# A lower bound that keeps the on-site repulsion, by freezing one spin at a time: H₅⁻ on a square lattice with spacing 0.85 Å

H₅⁻, on the sites (0,1), (1,0), (1,1), (1,2), (2,1) of a square lattice with spacing 0.85 Å. We keep all 6 electrons, in 5 atom-centred combinations of RHF/cc-pVDZ orbitals. They are 1 = s(H1), 2 = s(H2), 3 = s(H3), 4 = s(H4), 5 = s(H5). Only the Coulomb integrals (pp|qq) are kept, and the mean field of the others is included in h.

H = Σ h_pq E_pq + ½ Σ (pq|rs) (E_pq E_rs − δ_qr E_ps), where E_pq = a†_p↑ a_q↑ + a†_p↓ a_q↓. It is defined by these rounded integrals, in units of 5 millihartree, with h_pq = h_qp and (pq|rs) = (qp|rs) = (rs|pq). Any others are zero.
h11 = −383, h22 = −383, h33 = −501, h44 = −383, h55 = −383, h12 = −21, h13 = −62, h14 = −21, h15 = 27, h23 = −62, h24 = 27, h25 = −21, h34 = −62, h35 = −62, h45 = −21
(11|11) = 139, (11|22) = 70, (11|33) = 95, (11|44) = 70, (11|55) = 54, (22|22) = 139, (22|33) = 95, (22|44) = 54, (22|55) = 70, (33|33) = 210, (33|44) = 95, (33|55) = 95, (44|44) = 139, (44|55) = 70, (55|55) = 139

Proved bounds are rounded outwards, gaps and percentages come from the printed bounds, and a number after “at most” is rounded up. Means, estimates and other approximate numbers below are rounded one at a time, so a list of them can miss its exact total in the last digit, and one that shows as zero may just be small.

The aim is to bound the lowest energy E of 6 electrons from below, by an argument whose matrices have only one row for each orbital. Write n1 = E_11, T12 = E_12 + E_21 and so on, and |A|² = A†A.

## A trial state

For an upper bound use a Gutzwiller state ψ. Start from the determinant with these molecular orbitals, given as unnormalized combinations of orbitals 1 to 5:
two electrons in each of (10, 2, 5, 5, −3), (−3, 2, 5, 5, 10) and (3, 20, 4, −15, 3)
Expand it in occupations of the original orbitals, and multiply each term by g_p for every doubly occupied p, with g = (0.7, 0.7, 0.9, 0.7, 0.7).
Summing exactly over its 81 determinants gives, for the occupations and the main hops,
⟨n1⟩ ≈ 1.29, ⟨n2⟩ ≈ 1.26, ⟨n3⟩ ≈ 0.87, ⟨n4⟩ ≈ 1.30, ⟨n5⟩ ≈ 1.29, ⟨T12⟩ ≈ 0.57, ⟨T13⟩ ≈ 0.98, ⟨T14⟩ ≈ 0.53, ⟨T15⟩ ≈ −1.37, ⟨T23⟩ ≈ 0.97, ⟨T24⟩ ≈ −1.38, ⟨T25⟩ ≈ 0.57, ⟨T34⟩ ≈ 0.97, ⟨T35⟩ ≈ 0.98, ⟨T45⟩ ≈ 0.53
The one-electron part of H has the mean −2762.69 and the repulsion 1227.50, both rounded up, so E ≤ −1535.19.

## Dropping the fluctuations

Measure the charges from round values near their means, δn = n − (1.3, 1.2, 0.9, 1.3, 1.3), and let W = ½ Σ (pp|qq) δn_p δn_q, summed over all p and q. Then
H − W = −1604.045 + 58.9 n1 + 52 n2 + 67.5 n3 + 60.5 n4 + 58.9 n5 − 21 T12 − 62 T13 − 21 T14 + 27 T15 − 62 T23 + 27 T24 − 21 T25 − 62 T34 − 62 T35 − 21 T45
Call the matrix of this one-electron operator F. Its eigenvalues, rounded down and checked exactly, are −69.65, 29.18, 31.9, 126.65 and 179.7. The Coulomb matrix (pp|qq) is positive definite, so dropping W and filling the lowest levels gives Onsager's bound, E ≥ −1604.045 − 2·69.65 + 2·29.18 + 2·31.9 = −1621.185.

That is about 86.00 below the upper bound, and ⟨W⟩ in ψ accounts for 76.75 of it, because hopping keeps the charges fluctuating:
⟨δn1²⟩ ≈ 0.37, ⟨δn2²⟩ ≈ 0.37, ⟨δn3²⟩ ≈ 0.45, ⟨δn4²⟩ ≈ 0.36, ⟨δn5²⟩ ≈ 0.37

## How much on-site repulsion can be kept

The next argument can handle on-site terms ½ u_p δn_p², so take as much of them out of W as leaves the rest a sum of squares. Then Σ u_p c_p² can't exceed Σ (pp|qq) c_p c_q for any charges c that add up to zero. The tightest limits from moving one charge between two orbitals, along with the tightest for each orbital, are
u1 + u2 ≤ 138, u1 + u3 ≤ 159, u1 + u4 ≤ 138, u2 + u5 ≤ 138, u4 + u5 ≤ 138
W is smallest on a pattern of charges near c = (1, −1, 0, −1, 1), which gives the limit u1 + u2 + u4 + u5 ≤ 212.
Each unit of u_p gains about ½ ⟨δn_p²⟩, and the estimates here use unrounded values. Equal values can go up to about 53.0, for an estimated gain of 50.9. By this estimate, it is better to spend where the fluctuation is largest for its coefficient in these limits. Within the limits from every possible c, we maximize a weighted sum of the √(u_p + ū), where ū is the limit for equal values. We try weighting by the fluctuations, and then by how fast each u_p raises the next argument's bound, and keep the u with the higher bound. Tuning numerically gives
u = (52, 52, 88, 52, 52), with an estimated gain of 58.1.
The δn add up to zero, so eliminate δn5 from W′ = W − ½ Σ u_p δn_p² and complete the square in each of the others in turn. The weights are about 33, 8.8, 1.2 and 1.7, all positive, so W′ ≥ 0, and dropping it leaves a Hubbard model.

## Freezing one spin at a time

Let z_p = n_p − 1 and s_pσ = 2 a†_pσ a_pσ − 1, which is ±1. Then ½ u_p z_p² = Δ_p (1 + s_p↑ s_p↓), with Δ = u/4. Following Langer and Mattis, give half of this interaction to each spin. The up electrons then move in a potential ±Δ_p that the down electrons set:
K↑ = Σ M_pq (a†_p↑ a_q↑ − ½ δ_pq), with M_pq = f_pq + δ_pq Δ_p s_p↓,
and likewise for K↓. Off the diagonal, f = F. On it, f_pp = F_pp − u_p z̄_p − μ − v_p, where z̄ = z − δn is roughly the mean of z, and μ is a chemical potential, which is tuned, and usually puts zero between the filled and empty eigenvalues of f, or near a half-filled one. The terms v_p z_p are held back to cancel ones that the squares will produce, so v is adjusted to match those, both before and after the squares are rounded. Take
Δ = (13, 13, 22, 13, 13)
z̄ = (0.3, 0.2, −0.1, 0.3, 0.3)
μ = 78
v = (−3.9, −2.9, 3.9, −2.4, −4)
Then f has the diagonal (−30.8, −33.5, −5.6, −30.7, −30.7). The constant gains tr F + Σ Δ + ½ Σ u z̄² + μ Σ z, and becomes −1604.045 + 297.8 + 74 + 8.5 + 78 = −1145.745. So
H ≥ K↑ + K↓ − 1145.745 − 3.9 z1 − 2.9 z2 + 3.9 z3 − 2.4 z4 − 4 z5

For two vectors χ and φ, let C = Σ χ_p a_p↑ and B = Σ (Mφ)_p a_p↑. The s_p↓ commute with every a_q↑, so B†B + BB† is just |Mφ|², and the terms with six fermion operators cancel between these two squares:
|wC + B|² + |wC† − B†|² = w² |χ|² + |Mφ|² + w ([C†, B] + [B†, C])
If the χ and φ run over dual bases, the commutators add up to 4K↑. Since s² = 1, |Mφ|² = φ·Qφ + 2 Σ Δ_p φ_p (fφ)_p s_p↓, where Q = f² + Δ². So, dividing by 4w and adding the two spins,
K↑ + K↓ ≥ −Σ (w |χ|² + φ·Qφ/w)/2 − Σ r_p z_p, with r_p = Δ_p Σ φ_p (fφ)_p/w,
where the unlabelled sums run over the basis, and each member has its own w > 0. Call the first sum the cost. The lower triangle of Q, rounded, is
1: 6573
2: 4060, 6746
3: 3187, 3354, 15891
4: 4002, 2993, 3181, 6566
5: 3066, 4058, 3181, 3999, 6566

## Choosing the basis

The simplest choice makes χ = φ each orbital in turn, with w = √Q_pp. The cost is then about 81.1 + 82.1 + 126.1 + 81.0 + 81.0 = 451.3, which would give about −1597.0 if the terms in z still cancelled. That wastes the off-diagonal part of Q. Replacing the basis vector φ⁽ᵏ⁾ by φ⁽ᵏ⁾ − x φ⁽ʲ⁾, and χ⁽ʲ⁾ by χ⁽ʲ⁾ + x χ⁽ᵏ⁾, keeps the bases dual. To second order it is best at x = Q_jk/(w_j (w_j + w_k)), where it gains Q_jk²/(2 w_j w_k (w_j + w_k)). These are the pairs with a Q_jk that is not rounded to zero, or the twelve largest if there are more, worked out from the unrounded Q.

| j, k | x | estimated gain |
| --- | --- | --- |
| 1, 2 | 0.31 | 7.58 |
| 1, 3 | 0.19 | 2.40 |
| 1, 4 | 0.30 | 7.52 |
| 1, 5 | 0.23 | 4.41 |
| 2, 3 | 0.20 | 2.61 |
| 2, 4 | 0.22 | 4.12 |
| 2, 5 | 0.30 | 7.58 |
| 3, 4 | 0.12 | 2.39 |
| 3, 5 | 0.12 | 2.39 |
| 4, 5 | 0.30 | 7.52 |

No basis can bring the cost below the trace of √Q, which is about 413.6. That is reached when Σ w χχᵀ = √Q, so take the χ from completing squares in √Q, which to first order gives the x above. We choose the basis before the last adjustment of v, and so with a Q slightly different from the one shown. The dual vectors φ form a triangular matrix. Round it to one decimal, move entries below its diagonal by 0.1 where that lowers the cost, and drop those that gain almost nothing. The χ are then the exact duals of the φ, and are shown rounded. Each w is near √(φ·Qφ/|χ|²), and each cost (w |χ|² + φ·Qφ/w)/2 is rounded up.

| φ | χ | φ·Qφ | w | cost |
| --- | --- | --- | --- | --- |
| (1, 0, 0, 0, 0) | (1, 0.3, 0.16, 0.316, 0.1848) | 6572.6 | 73 | 90.63 |
| (−0.3, 1, 0, 0, 0) | (0, 1, 0.2, 0.02, 0.306) | 4902 | 66 | 74.56 |
| (−0.1, −0.2, 1, 0, 0) | (0, 0, 1, 0.1, 0.03) | 14410 | 119 | 120.7 |
| (−0.3, 0, −0.1, 1, 0) | (0, 0, 0, 1, 0.3) | 4471.1 | 64 | 69.82 |
| (0, −0.3, 0, −0.3, 1) | (0, 0, 0, 0, 1) | 3469 | 59 | 58.9 |

They give r ≈ (−3.85, −2.94, 3.88, −2.38, −3.99). Since |z_p| ≤ 1, what is left of Σ (v_p − r_p) z_p is at least −0.14. Hence
E ≥ −1145.745 − 90.63 − 74.56 − 120.7 − 69.82 − 58.9 − 0.14 = −1560.495
which closes 71% of the gap between Onsager's bound and the upper bound.

## Where the slack is

The lower bound is at most 25.31 below the upper bound. Evaluating each nonnegative part in ψ shows where that slack lies.

| part | slack |
| --- | --- |
| W′, the repulsion that was dropped | 18.70 |
| the squares of the first row | 0.70 |
| the squares of the second row | 0.94 |
| the squares of the third row | 1.96 |
| the squares of the fourth row | 1.68 |
| the squares of the fifth row | 1.17 |
| rounding, and the leftover terms in z | 0.15 |
| rounding of the total and of the rows above | 0.01 |

## Result

So, rounding outwards, −1560.50 ≤ E ≤ −1535.19 is proved for this Hamiltonian. The window is 25.31 wide (about 127 millihartree). Diagonalizing in floating point gives E ≈ −1535.92, which isn't part of the proof.

# The same method for H₅⁻ on a square lattice with spacing 1.25 Å

H₅⁻, on the sites (0,1), (1,0), (1,1), (1,2), (2,1) of a square lattice with spacing 1.25 Å. We keep all 6 electrons, in 5 atom-centred combinations of RHF/cc-pVDZ orbitals. They are 1 = s(H1), 2 = s(H2), 3 = s(H3), 4 = s(H4), 5 = s(H5). Only the Coulomb integrals (pp|qq) are kept, and the mean field of the others is included in h.

H = Σ h_pq E_pq + ½ Σ (pq|rs) (E_pq E_rs − δ_qr E_ps), where E_pq = a†_p↑ a_q↑ + a†_p↓ a_q↓. It is defined by these rounded integrals, in units of 5 millihartree, with h_pq = h_qp and (pq|rs) = (qp|rs) = (rs|pq). Any others are zero.
h11 = −326, h22 = −326, h33 = −405, h44 = −326, h55 = −326, h12 = −10, h13 = −33, h14 = −10, h15 = 13, h23 = −33, h24 = 13, h25 = −10, h34 = −33, h35 = −33, h45 = −10
(11|11) = 127, (11|22) = 55, (11|33) = 75, (11|44) = 55, (11|55) = 42, (22|22) = 127, (22|33) = 75, (22|44) = 42, (22|55) = 55, (33|33) = 171, (33|44) = 75, (33|55) = 75, (44|44) = 127, (44|55) = 55, (55|55) = 127

The aim is to bound the lowest energy E of 6 electrons from below, by an argument whose matrices have only one row for each orbital.

## A trial state

For an upper bound use a Gutzwiller state ψ. Start from the determinant with these molecular orbitals, given as unnormalized combinations of orbitals 1 to 5:
two electrons in each of (20, 3, 3, 3, −14), (4, −5, 9, 20, 11) and (4, 20, 9, −5, 11)
Expand it in occupations of the original orbitals, and multiply each term by g_p for every doubly occupied p, with g = (0.55, 0.55, 0.8, 0.55, 0.55).
Summing exactly over its 81 determinants gives, for the occupations and the main hops,
⟨n1⟩ ≈ 1.31, ⟨n2⟩ ≈ 1.29, ⟨n3⟩ ≈ 0.83, ⟨n4⟩ ≈ 1.29, ⟨n5⟩ ≈ 1.28, ⟨T12⟩ ≈ 0.57, ⟨T13⟩ ≈ 0.90, ⟨T14⟩ ≈ 0.57, ⟨T15⟩ ≈ −1.27, ⟨T23⟩ ≈ 0.94, ⟨T24⟩ ≈ −1.27, ⟨T25⟩ ≈ 0.52, ⟨T34⟩ ≈ 0.94, ⟨T35⟩ ≈ 0.99, ⟨T45⟩ ≈ 0.52
The one-electron part of H has the mean −2200.559 and the repulsion 978.513, both rounded up, so E ≤ −1222.04.

## Dropping the fluctuations

Measure the charges from round values near their means, δn = n − (1.3, 1.3, 0.8, 1.3, 1.3), and let W = ½ Σ (pp|qq) δn_p δn_q, summed over all p and q. Then
H − W = −1309.74 + 33.2 n1 + 33.2 n2 + 36.3 n3 + 33.2 n4 + 33.2 n5 − 10 T12 − 33 T13 − 10 T14 + 13 T15 − 33 T23 + 13 T24 − 10 T25 − 33 T34 − 33 T35 − 10 T45
Its eigenvalues, rounded down and checked exactly, are −34.95, 20.2, 20.2, 66.2 and 97.44. The Coulomb matrix (pp|qq) is positive definite, so dropping W and filling the lowest levels gives Onsager's bound, E ≥ −1309.74 − 2·34.95 + 2·20.2 + 2·20.2 = −1298.84.

That is about 76.80 below the upper bound, and ⟨W⟩ in ψ accounts for 64.91 of it, because hopping keeps the charges fluctuating:
⟨δn1²⟩ ≈ 0.32, ⟨δn2²⟩ ≈ 0.32, ⟨δn3²⟩ ≈ 0.41, ⟨δn4²⟩ ≈ 0.32, ⟨δn5²⟩ ≈ 0.32

## How much on-site repulsion can be kept

The next argument can handle on-site terms ½ u_p δn_p², so take as much of them out of W as leaves the rest a sum of squares. Then Σ u_p c_p² can't exceed Σ (pp|qq) c_p c_q for any charges c that add up to zero. The tightest limits from moving one charge between two orbitals, along with the tightest for each orbital, are
u1 + u2 ≤ 144, u1 + u3 ≤ 148, u1 + u4 ≤ 144, u2 + u5 ≤ 144, u4 + u5 ≤ 144
W is smallest on a pattern of charges near c = (1, −1, 0, −1, 1), which gives the limit u1 + u2 + u4 + u5 ≤ 236.
Equal values can go up to about 59.0, for an estimated gain of 49.6. Tuning numerically gives
u = (58, 58, 74, 58, 58), with an estimated gain of 52.1.
The δn add up to zero, so eliminate δn5 from W′ = W − ½ Σ u_p δn_p² and complete the square in each of the others in turn. The weights are about 27, 7.3, 1.2 and 1.7, all positive, so W′ ≥ 0, and dropping it leaves a Hubbard model.

## Freezing one spin at a time

Take
Δ = (14.5, 14.5, 18.5, 14.5, 14.5)
z̄ = (0.3, 0.3, −0.2, 0.3, 0.3)
μ = 40
v = (−5.1, −4.7, 3.8, −5.2, −5.6)
Then f has the diagonal (−19.1, −19.5, 7.3, −19, −18.6). The constant gains tr F + Σ Δ + ½ Σ u z̄² + μ Σ z, and becomes −1309.74 + 169.1 + 76.5 + 11.92 + 40 = −1012.22. So
H ≥ K↑ + K↓ − 1012.22 − 5.1 z1 − 4.7 z2 + 3.8 z3 − 5.2 z4 − 5.6 z5

The lower triangle of Q, rounded, is
1: 2033
2: 1215, 2049
3: 620, 634, 4752
4: 1210, 789, 617, 2029
5: 799, 1210, 604, 1205, 2014

## Choosing the basis

The simplest choice makes χ = φ each orbital in turn, with w = √Q_pp. The cost is then about 45.1 + 45.3 + 68.9 + 45.0 + 44.9 = 249.2, which would give about −1261.4 if the terms in z still cancelled. That wastes the off-diagonal part of Q. These are the pairs with a Q_jk that is not rounded to zero, or the twelve largest if there are more, worked out from the unrounded Q.

| j, k | x | estimated gain |
| --- | --- | --- |
| 1, 2 | 0.30 | 4.00 |
| 1, 3 | 0.12 | 0.54 |
| 1, 4 | 0.30 | 4.00 |
| 1, 5 | 0.20 | 1.75 |
| 2, 3 | 0.12 | 0.56 |
| 2, 4 | 0.19 | 1.69 |
| 2, 5 | 0.30 | 4.00 |
| 3, 4 | 0.08 | 0.54 |
| 3, 5 | 0.08 | 0.52 |
| 4, 5 | 0.30 | 3.99 |

No basis can bring the cost below the trace of √Q, which is about 230.7. That is reached when Σ w χχᵀ = √Q, so take the χ from completing squares in √Q, which to first order gives the x above.

| φ | χ | φ·Qφ | w | cost |
| --- | --- | --- | --- | --- |
| (1, 0, 0, 0, 0) | (1, 0.3, 0.13, 0.3, 0.18) | 2033 | 41 | 50 |
| (−0.3, 1, 0, 0, 0) | (0, 1, 0.1, 0, 0.3) | 1502.5 | 37 | 40.66 |
| (−0.1, −0.1, 1, 0, 0) | (0, 0, 1, 0, 0) | 4566 | 68 | 67.58 |
| (−0.3, 0, 0, 1, 0) | (0, 0, 0, 1, 0.3) | 1486 | 37 | 40.25 |
| (0, −0.3, 0, −0.3, 1) | (0, 0, 0, 0, 1) | 1074 | 33 | 32.78 |

They give r ≈ (−5.109, −4.764, 3.782, −5.189, −5.536). Since |z_p| ≤ 1, what is left of Σ (v_p − r_p) z_p is at least −0.17. Hence
E ≥ −1012.22 − 50 − 40.66 − 67.58 − 40.25 − 32.78 − 0.17 = −1243.66
which closes 72% of the gap between Onsager's bound and the upper bound.

## Where the slack is

The lower bound is at most 21.62 below the upper bound.

| part | slack |
| --- | --- |
| W′, the repulsion that was dropped | 12.83 |
| the squares of the first row | 1.43 |
| the squares of the second row | 1.61 |
| the squares of the third row | 2.36 |
| the squares of the fourth row | 1.72 |
| the squares of the fifth row | 1.48 |
| rounding, and the leftover terms in z | 0.19 |

## Result

So −1243.66 ≤ E ≤ −1222.04 is proved for this Hamiltonian. The window is 21.62 wide (about 108 millihartree). Diagonalizing in floating point gives E ≈ −1223.28, which isn't part of the proof.

# The same method for 6 electrons in 5 orbitals of sulfur difluoride with its F1–S–F3 angle at 75°

Sulfur difluoride (F₂S, SMILES FSF, with its heavy atoms numbered from the left), with its F1–S–F3 angle set to 75°. Bond lengths in Å: F1–S, S–F3 1.63. We keep 6 electrons in 5 atom-centred combinations of RHF/cc-pVDZ orbitals, and freeze the other 28. They are 1 = sp(F1→S), 2 = sp(S→F1), 3 = sp(S→F3), 4 = sp(F3→S), 5 = p(S). Only the Coulomb integrals (pp|qq) and the larger exchange integrals (pq|pq) are kept, and the mean field of the others is included in h.

H = Σ h_pq E_pq + ½ Σ (pq|rs) (E_pq E_rs − δ_qr E_ps), where E_pq = a†_p↑ a_q↑ + a†_p↓ a_q↓. It is defined by these rounded integrals, in units of 10 millihartree, with h_pq = h_qp and (pq|rs) = (qp|rs) = (rs|pq). Any others are zero.
h11 = −295, h22 = −254, h33 = −254, h44 = −295, h55 = −236, h12 = −34, h13 = −9, h14 = −1, h24 = −9, h34 = −34
(11|11) = 106, (11|22) = 44, (11|33) = 34, (11|44) = 29, (11|55) = 32, (22|22) = 54, (22|33) = 46, (22|44) = 34, (22|55) = 45, (33|33) = 54, (33|44) = 44, (33|55) = 45, (44|44) = 106, (44|55) = 32, (55|55) = 50
(23|23) = 4, (25|25) = 3, (35|35) = 3

The aim is to bound the lowest energy E of 6 electrons from below, by an argument whose matrices have only one row for each orbital.

## A trial state

For an upper bound use a Gutzwiller state ψ. Start from the determinant with these molecular orbitals, given as unnormalized combinations of orbitals 1 to 5:
two electrons in each of (20, 9, 1, 0, 0), (0, 1, 9, 20, 0) and (0, 0, 0, 0, 1)
Expand it in occupations of the original orbitals, and multiply each term by g_p for every doubly occupied p, with g = (0.65, 1, 1, 0.65, 0.7).
Summing exactly over its 36 determinants gives, for the occupations and the main hops,
⟨n1⟩ ≈ 1.44, ⟨n2⟩ ≈ 0.56, ⟨n3⟩ ≈ 0.56, ⟨n4⟩ ≈ 1.44, ⟨n5⟩ ≈ 2.00, ⟨T12⟩ ≈ 1.76, ⟨T13⟩ ≈ 0.09, ⟨T23⟩ ≈ 0.18, ⟨T24⟩ ≈ 0.09, ⟨T25⟩ ≈ 0.00, ⟨T34⟩ ≈ 1.76, ⟨T35⟩ ≈ 0.00
The one-electron part of H has the mean −1726.817 and the repulsion 609.983, both rounded up, so E ≤ −1116.83.

## Dropping the fluctuations

Measure the charges from round values near their means, δn = n − (1.4, 0.6, 0.6, 1.4, 2), and let W = ½ Σ (pp|qq) δn_p δn_q, summed over all p and q. Each exchange integral contributes ½ (pq|pq)(T_pq² − n_p − n_q) to H. Centre its square in the same way, and let
X = 2(T23 − 0.2)² + 1.5 T25² + 1.5 T35²
Then
H − W − X = −818.92 − 48.2 n1 − 25.3 n2 − 25.3 n3 − 48.2 n4 − 20.4 n5 − 34 T12 − 9 T13 − T14 + 0.8 T23 − 9 T24 − 34 T34
Its eigenvalues, rounded down and checked exactly, are −81.59, −63.79, −20.4, −9.52 and 7.88. The Coulomb matrix (pp|qq) is positive definite, so dropping W and X and filling the lowest levels gives Onsager's bound, E ≥ −818.92 − 2·81.59 − 2·63.79 − 2·20.4 = −1150.48.

That is about 33.65 below the upper bound, and ⟨W⟩ in ψ accounts for 24.72 of it, because hopping keeps the charges fluctuating:
⟨δn1²⟩ ≈ 0.34, ⟨δn2²⟩ ≈ 0.34, ⟨δn3²⟩ ≈ 0.34, ⟨δn4²⟩ ≈ 0.34, ⟨δn5²⟩ ≈ 0.00

## How much on-site repulsion can be kept

The next argument can handle on-site terms ½ u_p δn_p², so take as much of them out of W as leaves the rest a sum of squares. Then Σ u_p c_p² can't exceed Σ (pp|qq) c_p c_q for any charges c that add up to zero. The tightest limits from moving one charge between two orbitals, along with the tightest for each orbital, are
u1 + u2 ≤ 72, u2 + u3 ≤ 16, u2 + u5 ≤ 14, u3 + u4 ≤ 72, u3 + u5 ≤ 14
W is smallest on a pattern of charges near c = (0, −1, −1, 0, 2), which gives the limit u2 + u3 + 4 u5 ≤ 40.
Equal values can go up to about 6.2, for an estimated gain of 4.2. Tuning numerically gives
u = (60, 2, 2, 60, 5), with an estimated gain of 21.2.
With these values, the rest of W is smallest on a pattern of charges near c = (−1, 2, −2, 1, 0), which gives the limit u1 + 4 u2 + 4 u3 + u4 ≤ 138.
The δn add up to zero, so eliminate δn5 from W′ = W − ½ Σ u_p δn_p² and complete the square in each of the others in turn. The weights are about 14, 0.83, 3.4 and 0.32, all positive, so W′ ≥ 0, and dropping it leaves a Hubbard model.

## Freezing one spin at a time

Take
Δ = (15, 0.5, 0.5, 15, 1.25)
z̄ = (0.4, −0.4, −0.4, 0.4, 1)
μ = −22
v = (−7.8, 0.2, 0.2, −7.9, −1.1)
Then f has the diagonal (−42.4, −2.7, −2.7, −42.3, −2.3). The constant gains tr F + Σ Δ + ½ Σ u z̄² + μ Σ z, and becomes −818.92 − 167.4 + 32.25 + 12.42 − 22 = −963.65. So
H ≥ K↑ + K↓ − 963.65 − 7.8 z1 + 0.2 z2 + 0.2 z3 − 7.9 z4 − 1.1 z5

The lower triangle of Q, rounded, is
1: 3261
2: 1535, 1245
3: 413, 608, 1245
4: 697, 412, 1532, 3252
5: 0, 0, 0, 0, 7

## Choosing the basis

The simplest choice makes χ = φ each orbital in turn, with w = √Q_pp. The cost is then about 57.1 + 35.3 + 35.3 + 57.0 + 2.6 = 187.3, which would give about −1151.0 if the terms in z still cancelled. That wastes the off-diagonal part of Q. These are the pairs with a Q_jk that is not rounded to zero, or the twelve largest if there are more, worked out from the unrounded Q.

| j, k | x | estimated gain |
| --- | --- | --- |
| 1, 2 | 0.29 | 6.33 |
| 1, 3 | 0.08 | 0.46 |
| 1, 4 | 0.11 | 0.65 |
| 2, 3 | 0.24 | 2.10 |
| 2, 4 | 0.13 | 0.46 |
| 3, 4 | 0.47 | 6.32 |

No basis can bring the cost below the trace of √Q, which is about 166.9. That is reached when Σ w χχᵀ = √Q, so take the χ from completing squares in √Q, which to first order gives the x above.

| φ | χ | φ·Qφ | w | cost |
| --- | --- | --- | --- | --- |
| (1, 0, 0, 0, 0) | (1, 0.3, 0.02, 0.124, 0) | 3260.8 | 54 | 60.05 |
| (−0.3, 1, 0, 0, 0) | (0, 1, 0.4, −0.02, 0) | 617.5 | 23 | 26.77 |
| (0.1, −0.4, 1, 0, 0) | (0, 0, 1, 0.7, 0) | 950.6 | 25 | 37.64 |
| (−0.2, 0.3, −0.7, 1, 0) | (0, 0, 0, 1, 0) | 1605 | 40 | 40.07 |
| (0, 0, 0, 0, 1) | (0, 0, 0, 0, 1) | 6.85 | 2.6 | 2.62 |

They give r ≈ (−7.86, 0.16, 0.18, −7.88, −1.11). Since |z_p| ≤ 1, what is left of Σ (v_p − r_p) z_p is at least −0.15. Hence
E ≥ −963.65 − 60.05 − 26.77 − 37.64 − 40.07 − 2.62 − 0.15 = −1130.95
which closes 58% of the gap between Onsager's bound and the upper bound.

## Where the slack is

The lower bound is at most 14.12 below the upper bound.

| part | slack |
| --- | --- |
| W′, the repulsion that was dropped | 3.51 |
| X, the exchange squares | 5.92 |
| the squares of the first row | 1.36 |
| the squares of the second row | 0.60 |
| the squares of the third row | 0.51 |
| the squares of the fourth row | 1.59 |
| the squares of the fifth row | 0.46 |
| rounding, and the leftover terms in z | 0.16 |
| rounding of the total and of the rows above | 0.01 |

## Result

So −1130.95 ≤ E ≤ −1116.83 is proved for this Hamiltonian. The window is 14.12 wide (about 141 millihartree). Diagonalizing in floating point gives E ≈ −1117.07, which isn't part of the proof.

# The same method for two S–F σ bonds and one lone pair of sulfur difluoride with its F1–S–F3 angle at 115°

Sulfur difluoride (F₂S, SMILES FSF, with its heavy atoms numbered from the left), with its F1–S–F3 angle set to 115°. Bond lengths in Å: F1–S, S–F3 1.63. We keep 6 electrons in 5 atom-centred combinations of RHF/cc-pVDZ orbitals, and freeze the other 28. They are 1 = sp(F1→S), 2 = sp(S→F1), 3 = sp(S→F3), 4 = sp(F3→S), 5 = p(S). Only the Coulomb integrals (pp|qq) and the larger exchange integrals (pq|pq) are kept, and the mean field of the others is included in h.

H = Σ h_pq E_pq + ½ Σ (pq|rs) (E_pq E_rs − δ_qr E_ps), where E_pq = a†_p↑ a_q↑ + a†_p↓ a_q↓. It is defined by these rounded integrals, in units of 10 millihartree, with h_pq = h_qp and (pq|rs) = (qp|rs) = (rs|pq). Any others are zero.
h11 = −292, h22 = −253, h33 = −253, h44 = −292, h55 = −236, h12 = −34, h23 = −6, h34 = −34
(11|11) = 106, (11|22) = 44, (11|33) = 34, (11|44) = 24, (11|55) = 32, (22|22) = 53, (22|33) = 46, (22|44) = 34, (22|55) = 45, (33|33) = 53, (33|44) = 44, (33|55) = 45, (44|44) = 106, (44|55) = 32, (55|55) = 50
(23|23) = 3, (25|25) = 3, (35|35) = 3

The aim is to bound the lowest energy E of 6 electrons from below, by an argument whose matrices have only one row for each orbital.

## A trial state

For an upper bound use a Gutzwiller state ψ. Start from the determinant with these molecular orbitals, given as unnormalized combinations of orbitals 1 to 5:
two electrons in each of (50, 22, 1, −1, 0), (−1, 1, 22, 50, 0) and (0, 0, 0, 0, 1)
Expand it in occupations of the original orbitals, and multiply each term by g_p for every doubly occupied p, with g = (0.65, 1, 1, 0.65, 1).
Summing exactly over its 36 determinants gives, for the occupations and the main hops,
⟨n1⟩ ≈ 1.45, ⟨n2⟩ ≈ 0.55, ⟨n3⟩ ≈ 0.55, ⟨n4⟩ ≈ 1.45, ⟨n5⟩ ≈ 2.00, ⟨T12⟩ ≈ 1.75, ⟨T23⟩ ≈ 0.10, ⟨T25⟩ ≈ 0.00, ⟨T34⟩ ≈ 1.75, ⟨T35⟩ ≈ 0.00
The one-electron part of H has the mean −1716.98 and the repulsion 599.74, both rounded up, so E ≤ −1117.24.

## Dropping the fluctuations

Measure the charges from round values near their means, δn = n − (1.5, 0.5, 0.5, 1.5, 2), and let W = ½ Σ (pp|qq) δn_p δn_q, summed over all p and q. Each exchange integral contributes ½ (pq|pq)(T_pq² − n_p − n_q) to H. Centre its square in the same way, and let
X = 1.5(T23 − 0.1)² + 1.5 T25² + 1.5 T35²
Then
H − W − X = −816.265 − 47 n1 − 26 n2 − 26 n3 − 47 n4 − 23 n5 − 34 T12 − 5.7 T23 − 34 T34
Its eigenvalues, rounded down and checked exactly, are −74.2, −70.18, −23, −4.5 and 2.87. The Coulomb matrix (pp|qq) is positive definite, so dropping W and X and filling the lowest levels gives Onsager's bound, E ≥ −816.265 − 2·74.2 − 2·70.18 − 2·23 = −1151.025.

That is about 33.79 below the upper bound, and ⟨W⟩ in ψ accounts for 24.09 of it, because hopping keeps the charges fluctuating:
⟨δn1²⟩ ≈ 0.34, ⟨δn2²⟩ ≈ 0.34, ⟨δn3²⟩ ≈ 0.34, ⟨δn4²⟩ ≈ 0.34, ⟨δn5²⟩ ≈ 0.00

## How much on-site repulsion can be kept

The next argument can handle on-site terms ½ u_p δn_p², so take as much of them out of W as leaves the rest a sum of squares. Then Σ u_p c_p² can't exceed Σ (pp|qq) c_p c_q for any charges c that add up to zero. The tightest limits from moving one charge between two orbitals, along with the tightest for each orbital, are
u1 + u2 ≤ 71, u2 + u3 ≤ 14, u2 + u5 ≤ 13, u3 + u4 ≤ 71, u3 + u5 ≤ 13
W is smallest on a pattern of charges near c = (−1, 6, −6, 1, 0), which gives the limit u1 + 36 u2 + 36 u3 + u4 ≤ 428.
Equal values can go up to about 5.7, for an estimated gain of 3.9. Tuning numerically gives
u = (64, 1, 1, 64, 4), with an estimated gain of 22.0.
With these values, the rest of W is smallest on a pattern of charges near c = (−1, 2, −2, 1, 0), which gives the limit u1 + 4 u2 + 4 u3 + u4 ≤ 140.
The δn add up to zero, so eliminate δn5 from W′ = W − ½ Σ u_p δn_p² and complete the square in each of the others in turn. The weights are about 12, 0.48, 3.7 and 1.0, all positive, so W′ ≥ 0, and dropping it leaves a Hubbard model.

## Freezing one spin at a time

Take
Δ = (16, 0.25, 0.25, 16, 1)
z̄ = (0.5, −0.5, −0.5, 0.5, 1)
μ = −24
v = (−8.8, 0.1, 0.1, −8.6, −0.9)
Then f has the diagonal (−46.2, −1.6, −1.6, −46.4, −2.1). The constant gains tr F + Σ Δ + ½ Σ u z̄² + μ Σ z, and becomes −816.265 − 169 + 33.5 + 18.25 − 24 = −957.515. So
H ≥ K↑ + K↓ − 957.515 − 8.8 z1 + 0.1 z2 + 0.1 z3 − 8.6 z4 − 0.9 z5

The lower triangle of Q, rounded, is
1: 3546
2: 1625, 1191
3: 194, 18, 1191
4: 0, 194, 1632, 3565
5: 0, 0, 0, 0, 5

## Choosing the basis

The simplest choice makes χ = φ each orbital in turn, with w = √Q_pp. The cost is then about 59.6 + 34.5 + 34.5 + 59.7 + 2.3 = 190.6, which would give about −1148.1 if the terms in z still cancelled. That wastes the off-diagonal part of Q. These are the pairs with a Q_jk that is not rounded to zero, or the twelve largest if there are more, worked out from the unrounded Q.

| j, k | x | estimated gain |
| --- | --- | --- |
| 1, 2 | 0.29 | 6.83 |
| 1, 3 | 0.03 | 0.10 |
| 2, 3 | 0.01 | 0.00 |
| 2, 4 | 0.06 | 0.10 |
| 3, 4 | 0.50 | 6.86 |

No basis can bring the cost below the trace of √Q, which is about 171.8. That is reached when Σ w χχᵀ = √Q, so take the χ from completing squares in √Q, which to first order gives the x above.

| φ | χ | φ·Qφ | w | cost |
| --- | --- | --- | --- | --- |
| (1, 0, 0, 0, 0) | (1, 0.3, 0.07, 0.01, 0) | 3546 | 57 | 62.32 |
| (−0.3, 1, 0, 0, 0) | (0, 1, −0.1, 0.13, 0) | 535.2 | 23 | 23.45 |
| (−0.1, 0.1, 1, 0, 0) | (0, 0, 1, 0.7, 0) | 1170.9 | 28 | 41.77 |
| (0.1, −0.2, −0.7, 1, 0) | (0, 0, 0, 1, 0) | 1782 | 42 | 42.22 |
| (0, 0, 0, 0, 1) | (0, 0, 0, 0, 1) | 5.4 | 2.3 | 2.33 |

They give r ≈ (−8.752, 0.090, 0.113, −8.610, −0.913). Since |z_p| ≤ 1, what is left of Σ (v_p − r_p) z_p is at least −0.1. Hence
E ≥ −957.515 − 62.32 − 23.45 − 41.77 − 42.22 − 2.33 − 0.1 = −1129.705
which closes 63% of the gap between Onsager's bound and the upper bound.

## Where the slack is

The lower bound is at most 12.47 below the upper bound.

| part | slack |
| --- | --- |
| W′, the repulsion that was dropped | 2.07 |
| X, the exchange squares | 5.55 |
| the squares of the first row | 1.68 |
| the squares of the second row | 0.53 |
| the squares of the third row | 0.62 |
| the squares of the fourth row | 1.58 |
| the squares of the fifth row | 0.31 |
| rounding, and the leftover terms in z | 0.11 |
| rounding of the total and of the rows above | 0.02 |

## Result

So, rounding outwards, −1129.71 ≤ E ≤ −1117.24 is proved for this Hamiltonian. The window is 12.47 wide (about 125 millihartree). Diagonalizing in floating point gives E ≈ −1117.40, which isn't part of the proof.